Exactly solvable pieces for the spin-2 Heisenberg model on the triangle-decorated PtS net, J = (1/3, 1, 1/2)

Spins 2 sit on the infinite PtS net with an extra site joined to both ends of every bond. Its 3D cell has twelve sites (A1, A2, B1, B2, C1 to C8), and B1(0,−1,0) is B1 shifted by (0,−1,0) cells. Each cell's 24 bonds form three symmetry classes:
class 1, J₁ = 1/3: A1–B1, A1–B1(0,−1,0), A1–B2(0,0,1), A1–B2(0,−1,1), A2–B1, A2–B1(−1,0,0), A2–B2, A2–B2(−1,0,0) (original bonds, making a connected net)
class 2, J₂ = 1: A1–C2(0,−1,1), A1–C4, A1–C6, A1–C7, A2–C1, A2–C3, A2–C5(−1,0,0), A2–C8 (making four-arm stars)
class 3, J₃ = 1/2: B1–C1, B1–C3(1,0,0), B1–C6(0,1,0), B1–C7, B2–C2, B2–C4(0,0,−1), B2–C5, B2–C8 (making four-arm stars)
H = Σ J Sᵢ·Sⱼ counts each bond once, with ħ = 1. Bound the ground-state energy per site, e.

Decimal bounds are rounded outwards (lower ones down, upper ones up). Gaps and percentages come from the printed numbers.

Let cₖ be the mean of ⟨S·S⟩ over class k. The classes have 2/3, 2/3 and 2/3 bonds per site, so e = (2/9)c₁ + (2/3)c₂ + (1/3)c₃. An operator inequality on a small piece, averaged over its symmetry copies, constrains c₁, c₂ and c₃ in any state. Minimizing e under such constraints gives a lower bound. A piece's sites are numbered as listed, and a sum of spins shares its letter with its quantum number.

Single bonds allow −6 ≤ c₁, c₂, c₃ ≤ 4, so e ≥ −22/3, with the optimum c = (−6, −6, −6).

Stars.
(a) On the four-arm star {A1, C4, C6, C7, C2(0,−1,1)}, K = S₂+S₃+S₄+S₅ and T = S₁+K give S₁·K = (1/2)T(T+1) − (1/2)K(K+1) − 3, with minimum −18 at (K, T) = (8, 6) (next −16 at (7, 5), then −14 at (6, 4)). Its four bonds of class 2 give 4c₂ ≥ −18, which the last optimum's −24 violates.
(b) The four-arm star {B1, C1, C7, C3(1,0,0), C6(0,1,0)} has the levels of (a). Its four bonds of class 3 give 4c₃ ≥ −18, which the last optimum's −24 violates.
(c) On the eight-arm star {A1, B1, C4, C6, C7, B1(0,−1,0), B2(0,0,1), B2(0,−1,1), C2(0,−1,1)}, K = S₂+…+S₉ and T = S₁+K give S₁·K = (1/2)T(T+1) − (1/2)K(K+1) − 3, with minimum −34 at (K, T) = (16, 14) (next −32 at (15, 13), then −30 at (14, 12)). Its bonds 1–2, 1–6, 1–7, 1–8 (class 1) and 1–3, 1–4, 1–5, 1–9 (class 2) give 4c₁ + 4c₂ ≥ −34, which the last optimum's −48 violates.
By (a), (b) and (c), e = (1/9)(4c₂) + (1/12)(4c₃) + (1/18)(4c₁ + 4c₂) ≥ −2 − 3/2 − 17/9 = −97/18, now at c = (−4, −9/2, −9/2).

Simplices.
(d) On the triangle {A2, B1, C1}, T = S₁+S₂+S₃ gives S₁·S₂ + S₁·S₃ + S₂·S₃ = (1/2)T(T+1) − 9, with minimum −9 at T = 0 (next −8 at 1, then −6 at 2). Its bonds 1–2 (class 1), 1–3 (class 2) and 2–3 (class 3) give c₁ + c₂ + c₃ ≥ −9, which the last optimum's −13 violates.
By (a), (b) and (d), e = (1/9)(4c₂) + (1/36)(4c₃) + (2/9)(c₁ + c₂ + c₃) ≥ −2 − 1/2 − 2 = −9/2, now at c = (0, −9/2, −9/2).

Complete multipartite pieces gain nothing, as c = (0, −9/2, −9/2) still satisfies the one inequality kept for these pieces: 4c₁ ≥ −20, from equal weights on the square {A1, A1(0,1,0), B1, B2(0,0,1)} (opposite corners first).

Pieces with weighted inner bonds.
(e) On the triangle {C1, A2, B1}, K = S₂+S₃ and T = S₁+K give 2S₁·K + S₂·S₃ = T(T+1) − (1/2)K(K+1) − 12, with minimum −16 at (K, T) = (3, 1) and (4, 2) (next −15 at (2, 0), then −13 at (2, 1)). Its bonds 2–3 (class 1), 1–2 (class 2) and 1–3 (class 3), counted with their weights, give c₁ + 2c₂ + 2c₃ ≥ −16, which the last optimum's −18 violates.
(f) On the four-triangle windmill {A1, B1, C7, C4, B2(0,0,1), C6, B1(0,−1,0), B2(0,−1,1), C2(0,−1,1)}, K = S₂+S₃, L = S₄+S₅, M = S₆+S₇, N = S₈+S₉, P = K+L+M+N and T = S₁+P give S₁·P + S₈·S₉ + S₆·S₇ + S₄·S₅ + S₂·S₃ = (1/2)T(T+1) − (1/2)P(P+1) + (1/2)N(N+1) + (1/2)M(M+1) + (1/2)L(L+1) + (1/2)K(K+1) − 27, with minimum −30 at (K, L, M, N, P, T) = (1, 1, 1, 1, 4, 2), (1, 1, 1, 2, 5, 3), (1, 1, 2, 2, 6, 4), (1, 2, 2, 2, 7, 5) and (2, 2, 2, 2, 8, 6) (next −29), up to swapping like groups of sites. Its four class-1, four class-2 and four class-3 bonds give 4c₁ + 4c₂ + 4c₃ ≥ −30, which the last optimum's −36 violates.
By (a), (e) and (f), e = (1/12)(4c₂) + (1/9)(c₁ + 2c₂ + 2c₃) + (1/36)(4c₁ + 4c₂ + 4c₃) ≥ −3/2 − 16/9 − 5/6 = −37/9, now at c = (1, −9/2, −4).

Trial states give upper bounds.
Put C1, C2, C3, C4, C5, C6, C7 and C8 down and A1, A2, B1 and B2 up in every cell. Then 0 of 8, 8 of 8 and 8 of 8 bonds are antiparallel, so c = (4, −4, −4) and e ≤ −28/9 < −3.1111.
On each antiparallel bond, with i up and j down, now apply exp(−2iθ SˣᵢSʸⱼ), and write s = sin θ, u = cos θ. These gates commute, and a partner of spin S shortens a site's mean spin by u^(2S). Summing 2S over a site's partners gives m = 16 (A1, A2, B1, B2) and 8 (C1, C2, C3, C4, C5, C6, C7, C8). With g = uᵐ⁻¹, a gated bond's ⟨S·S⟩ is multiplied by gᵢgⱼ + s(gᵢ + gⱼ), and any other's by u^(2S) for each partner that its ends don't share:
  c₁ = 4u²⁴
  c₂ = −4u²² − 4su⁷ − 4su¹⁵
  c₃ = −4u²² − 4su⁷ − 4su¹⁵
At s = 0.11, c ≈ (3.4563, −4.3219, −4.3219) and e ≤ −3.5538.
Or isolate the four-arm stars {A1, C4, C6, C7, C2(0,−1,1)} and {A2, C1, C3, C8, C5(−1,0,0)}, repeated in every cell, and leave the other two spins unpolarized. Rotation-averaged ground states make all other bonds vanish. On {A1, C4, C6, C7, C2(0,−1,1)}, the levels are those of (a). So e ≤ (−2 × 18)/12 = −3.

Each row keeps the pieces above it, except in the last column. Gaps run from the exact fractions above to the −3.5538 of the gated state, relative to its magnitude.
pieces added | inequalities kept for these pieces (the strongest for each left side) | e ≥ | gap | e ≥ from these and single bonds
single bonds | 6 | −7.3334 | 106% | −7.3334
stars | 14 | −5.3889 | 52% | −5.3889
simplices | 1 | −4.5000 | 27% | −5.3334
complete multipartite pieces | 1 | −4.5000 | 27% | −7.1112
pieces with weighted inner bonds | 88 | −4.1112 | 16% | −4.2778
The last column also rests on:
  c₁ + 3c₂ + c₃ ≥ −17, from weights 1 (1–2, 1–3, 1–4, 1–5, 4–5) on the 5-site piece {A1, C4, C6, B1, C7}
  for simplices, e = (4/9)c₂ + (1/9)c₃ + (2/9)(c₁ + c₂ + c₃) ≥ −8/3 − 2/3 − 2 = −16/3
  for complete multipartite pieces, e = (2/3)c₂ + (1/3)c₃ + (1/18)(4c₁) ≥ −4 − 2 − 10/9 = −64/9
  for pieces with weighted inner bonds, e = (1/36)(−c₁) + (1/12)(c₁ + 2c₂ + 2c₃) + (1/6)(c₁ + 3c₂ + c₃) ≥ −1/9 − 4/3 − 17/6 = −77/18
Of the inequalities kept in all rows together, 96 aren't printed above, as no bound in the table needs them.

So −4.1112 ≤ e ≤ −3.5538. The gated state leaves slack 0.7124 in (a), 2.1687 in (e) and 9.2500 in (f). Multiplied by 1/12, 1/9 and 1/36, that is 11%, 43% and 46% of the gap of 0.5574. With e ≤ −3.5538, single bonds and the lettered inequalities force c₁ ≥ −4.004; −4.500 ≤ c₂ ≤ −3.121; −4.500 ≤ c₃ ≤ 1.006.

Varying J₁ alone also uses:
  4c₁ ≥ −18, from equal weights on the four-arm star {A1, B1, B1(0,−1,0), B2(0,0,1), B2(0,−1,1)}
  8c₁ + 8c₂ + 4c₃ ≥ −52, from weights 2 (1–2, 1–3, 1–4, 1–5, 1–6, 1–7, 1–8, 1–9) and 1 (2–3, 4–5, 6–7, 8–9) on the four-triangle windmill {A1, B1, C7, C4, B2(0,0,1), C6, B1(0,−1,0), B2(0,−1,1), C2(0,−1,1)}
  12c₁ + 12c₂ + 8c₃ ≥ −78, from weights 3 (1–2, 1–3, 1–4, 1–5, 1–6, 1–7, 1–8, 1–9) and 2 (2–3, 4–5, 6–7, 8–9) on the four-triangle windmill {A1, B1, C7, C4, B2(0,0,1), C6, B1(0,−1,0), B2(0,−1,1), C2(0,−1,1)}
The bound is then a broken line:
J₁ | optimal c | e ≥
0 to 1/4 | (2, −9/2, −9/2) | −9/2 + (4/3)J₁
1/4 to 1/2 | (1, −9/2, −4) | −13/3 + (2/3)J₁
1/2 to 3/4 | (0, −9/2, −3) | −4
3/4 to 1 | (−2, −9/2, 0) | −3 − (4/3)J₁
1 to 2 | (−9/2, −2, 0) | −4/3 − 3J₁